Entropy of a five-colour plaquette model on the square lattice

Each site of the infinite square lattice has one of the colours a, b, c, d, e. Counting the distinct colours in it, each 2×2 block has Boltzmann weight 1 with two colours, three colours or four colours; and is otherwise forbidden. Bound κ = lim Z^(1/N), where Z sums these weights on a rectangle of N sites with free boundaries. The entropy per site is ln κ.

Bounds are rounded outwards (lower ones down, upper ones up). Gaps and percentages come from the printed numbers.

Let λₙ and μₙ be the growth factors of Z per row on an open strip and on a cylinder, with rows of n sites. Building Z column by column instead uses a matrix S that is symmetric, because the weights are mirror symmetric. Rayleigh's principle for S, with half of a strip as trial vector, gives κ^(n−m) ≥ λₙ/λₘ for odd m < n, and tr Sⁿ gives κⁿ ≤ μₙ for even n (Calkin–Wilf).

Each growth factor is the top eigenvalue of a transfer matrix T. Rows equivalent under spatial symmetry or any permutation of the states form one class, as do those joined by a slash, which continue alike. Entry (i, j) sums the weights of all rows of class j that can follow one of class i. Rows that are forbidden, or that nothing can follow, are left out.

Strip of 1, on a alone: λ₁ = 5.
Strip of 2, on aa, ab: T = [4 20; 5 20], so λ₂ = 12 + 2√41 ≈ 24.806. Closing it changes nothing, so μ₂ = λ₂.
Strip of 3, on aaa, aab, aba/abc: T = [4 32 80; 4 36 80; 5 40 80] has the characteristic factor x³ − 120x² − 384x + 320, so λ₃ ≈ 123.10.
Cylinder of 3, on aaa, aab, abc: T = [4 48 60; 4 56 60; 5 60 60] has the characteristic factor x³ − 120x² − 268x + 480, so μ₃ ≈ 122.16.
Strip of 4, on aaaa, aaab, aaba/aabc, aabb, abab/abac/abca/abcd, abba/abbc: T = [4 32 128 12 320 64; 4 32 144 16 320 64; 4 36 144 16 320 80; 3 32 128 13 320 80; 5 40 160 20 320 80; 4 32 160 20 320 64] maps (26, 27, 28, 27, 29, 28) to (15948, 16504, 17060, 16397, 17750, 17060), so 16397/27 ≤ λ₄ ≤ 15948/26. Numerically, λ₄ ≈ 610.86.
Cylinder of 4, on aaaa, aaab, aabb, aabc, abab/abac/abcd: T = [4 64 24 192 260; 4 68 32 216 260; 3 64 33 216 260; 4 72 36 228 260; 5 80 40 240 260] maps (47, 50, 50, 52, 54) to (28612, 30460, 30263, 31484, 32755), so 30263/50 ≤ μ₄ ≤ 30460/50. Numerically, μ₄ ≈ 606.40.

Each eigenvalue lies between a Rayleigh quotient and the largest ratio (Tv)ᵢ/vᵢ of a positive vector (Collatz–Wielandt), and what follows uses those enclosures unrounded, or the exact values. The table takes the best m, and gives the least gap so far in ln κ over the entropy, Δ ≈ 1.60 per site. The time at n = 5 includes finding μ₅.
n | m | κ ≥ | κ ≤ | gap/Δ | time
2 | 1 | 4.9612 | 4.9806 | 0.24% | <0.01 s
3 | 1 | 4.9618 | – | 0.24% | <0.01 s
4 | 3 | 4.962359 | 4.962377 | 0.00023% | 0.01 s
5 | 3 | 4.962359 | – | 0.00023% | 0.07 s
6 | 5 | 4.962360159 | 4.962360183 | 3.0×10⁻⁷% | 0.4 s

Parity matters here: λ₃/λ₂ = 4.962392 exceeds κ and μ₃^(1/3) = 4.96187 is below κ.

Altogether 1.6018814660 ≤ ln κ ≤ 1.6018814710. Averaging each interaction independently, like Pauling, gives κ ≈ 5 × 124/125 = 4.9600, whose logarithm lies 0.030% of Δ below the lower bound.